Four estimates tested against bounds for hard-core bosons on a square with a triangular roof

The bonds ⟨ij⟩ are 1–2, 1–4, 1–5, 2–3, 2–5, 3–4. N bosons, at most one to a site, have H = Σ [V nᵢnⱼ − t(bᵢ†bⱼ + bⱼ†bᵢ)]. On which side of the lowest eigenvalue E₀ do the usual estimates from three moments of a state φ fall?
  (a) N = 3; t = 1; V = −1; φ is built from a configuration of lowest energy
  (b) N = 3; t = 3 on 3–4 and 1 elsewhere; V = 2 on 1–2, 6 on 3–4 and −1 elsewhere; φ is spread over all configurations
  (c) N = 3; t = 1; V = 1; φ is built from a configuration of lowest energy

Bounds are rounded outwards (lower ones down, upper ones up), while estimates and Ritz values are rounded to the nearest. Percentages come from the rounded numbers as printed.

(a) No off-diagonal element is positive, so by Perron–Frobenius some ground state is nonnegative and has every symmetry. Up to the site permutation (1 2)(3 4), the amplitudes (with their weights) are ψ₁ on 11100 (2), ψ₂ on 11001 (1), ψ₃ on 10110 (2), ψ₄ on 10101 (2), ψ₅ on 10011 (2), ψ₆ on 00111 (1). The weight w counts the configurations that share an amplitude. H is symmetric for the squared norm Σ wψ², and ⟨H⟩ = Σ wψ(Hψ)/Σ wψ². On the amplitudes, H acts as
  (Hψ)₁ = −3ψ₁ − ψ₃ − ψ₄ − ψ₅
  (Hψ)₂ = −3ψ₂ − 2ψ₄
  (Hψ)₃ = −ψ₁ − 3ψ₃ − ψ₆
  (Hψ)₄ = −ψ₁ − ψ₂ − ψ₄ − 2ψ₅ − ψ₆
  (Hψ)₅ = −ψ₁ − 2ψ₄ − 2ψ₅
  (Hψ)₆ = −2ψ₃ − 2ψ₄ − ψ₆

φ = (0, 1, 0, 0, 0, 0) has Hφ = (0, −3, 0, −1, 0, 0) and H²φ = (1, 11, 0, 4, 2, 2). Its means of H, H² and H³ are −3, 11, −41, so its energy is η = −3, with variance σ² = 2 and third central moment κ = 4. In the span of φ and Hφ, the Ritz values are η + y ± √(y² + σ²) with y = κ/(2σ²), here −2 ± √(1 + 2) ≈ −3.732, −0.268, and φ's squared overlap with the lower state is p = [1 + y/√(y² + σ²)]/2 ≈ 0.789.

For any positive ψ, the lowest level is a weighted average of the entry-by-entry ratios Hψ/ψ, as the overlap of ψ with that nonnegative ground state shows. So the least ratio is a lower bound (Barta), while ⟨H⟩ is an upper bound. ψ = (58, 44, 41, 54, 48, 43) gives Hψ = (−317, −240, −224, −295, −262, −233), with ratios of about −5.47, −5.45, −5.46, −5.46, −5.46, −5.42. The least gives E₀ ≥ −317/58 ≥ −5.4656, and ⟨H⟩ = (−36772 − 10560 − 18368 − 31860 − 25152 − 10019)/(6728 + 1936 + 3362 + 5832 + 4608 + 1849) ≤ −5.4588.

Hence −5.4656 ≤ E₀ ≤ −5.4588, a gap of 0.28% of the trial energy's depth below the best unsymmetrized configuration (at −3). Numerically (uncertified) E₀ ≈ −5.45885, so the lower bound has over 99% of the slack.

Set against that enclosure, the estimates from φ (with the Ritz values and p unrounded) are
  Weinstein, η − σ: −4.414, above E₀
  Temple, η − σ²/(β − η) with the upper Ritz value for β: −3.732, above E₀
  Davidson, which multiplies the lower Ritz value's gain on η by 2 − p: −3.887, above E₀
  connected moments, η − σ⁴/κ: −4.000, above E₀
Temple's formula has returned the lower Ritz value, an upper bound: it needs a β that is at most the second level. Weinstein's interval η ± σ always holds some level, but here not the lowest.

(b) Now
  (Hψ)₁ = −2ψ₁ − ψ₃ − ψ₄ − ψ₅
  (Hψ)₂ = −2ψ₄
  (Hψ)₃ = −ψ₁ + 4ψ₃ − ψ₆
  (Hψ)₄ = −ψ₁ − ψ₂ − ψ₄ − 4ψ₅ − ψ₆
  (Hψ)₅ = −ψ₁ − 4ψ₄ − 2ψ₅
  (Hψ)₆ = −2ψ₃ − 2ψ₄ + 6ψ₆

φ = (1, 1, 1, 1, 1, 1) has Hφ = (−5, −2, 2, −8, −7, 2) and H²φ = (23, 16, 11, 41, 51, 24). Its means of H, H² and H³ are −36/10, 292/10, −1540/10, so η = −18/5, with σ² = 406/25 and κ = 8506/125. The Ritz values are −611/406 ± √(18088009/4120900 + 406/25) ≈ −6.047, 3.037, and p ≈ 0.731.

ψ = (26, 17, 4, 51, 54, 9) gives Hψ = (−161, −102, −19, −319, −338, −56), with ratios of about −6.19, −6, −4.75, −6.25, −6.26, −6.22. The least gives E₀ ≥ −169/27 ≥ −6.2593, and ⟨H⟩ = (−8372 − 1734 − 152 − 32538 − 36504 − 504)/(1352 + 289 + 32 + 5202 + 5832 + 81) ≤ −6.2405.

Hence −6.2593 ≤ E₀ ≤ −6.2405, a gap of 0.44% of the trial energy's depth below the best unsymmetrized configuration (at −2). Numerically E₀ ≈ −6.2414, so the lower bound has 95% of the slack.

Set against that enclosure, the estimates from φ (with the Ritz values and p unrounded) are
  Weinstein: −7.630, below E₀
  Temple: −6.047, above E₀
  Davidson: −6.706, below E₀
  connected moments: −7.476, below E₀

(c) Now
  (Hψ)₁ = ψ₁ − ψ₃ − ψ₄ − ψ₅
  (Hψ)₂ = 3ψ₂ − 2ψ₄
  (Hψ)₃ = −ψ₁ + ψ₃ − ψ₆
  (Hψ)₄ = −ψ₁ − ψ₂ + ψ₄ − 2ψ₅ − ψ₆
  (Hψ)₅ = −ψ₁ − 2ψ₄ + 2ψ₅
  (Hψ)₆ = −2ψ₃ − 2ψ₄ + ψ₆

φ = (0, 0, 0, 1, 0, 0) has Hφ = (−1, −2, 0, 1, −2, −2) and H²φ = (0, −8, 3, 10, −5, −4). Its means of H, H² and H³ are 2/2, 20/2, 64/2, so η = 1, with σ² = 9 and κ = 4. The Ritz values are 11/9 ± √(4/81 + 9) ≈ −1.786, 4.230, and p ≈ 0.537.

ψ = (36, 21, 27, 54, 34, 50) gives Hψ = (−79, −45, −59, −121, −76, −112), with ratios of about −2.19, −2.14, −2.19, −2.24, −2.24, −2.24. The least gives E₀ ≥ −121/54 ≥ −2.2408, and ⟨H⟩ = (−5688 − 945 − 3186 − 13068 − 5168 − 5600)/(2592 + 441 + 1458 + 5832 + 2312 + 2500) = −6731/3027 ≤ −2.2236.

Hence −2.2408 ≤ E₀ ≤ −2.2236, a gap of 0.53% of the trial energy's depth below the best unsymmetrized configuration (at 1). Numerically E₀ ≈ −2.2238, so the lower bound has 99% of the slack.

Set against that enclosure, the estimates from φ (with the Ritz values and p unrounded) are
  Weinstein: −2.000, above E₀
  Temple: −1.786, above E₀
  Davidson: −3.076, below E₀
  connected moments: −19.250, below E₀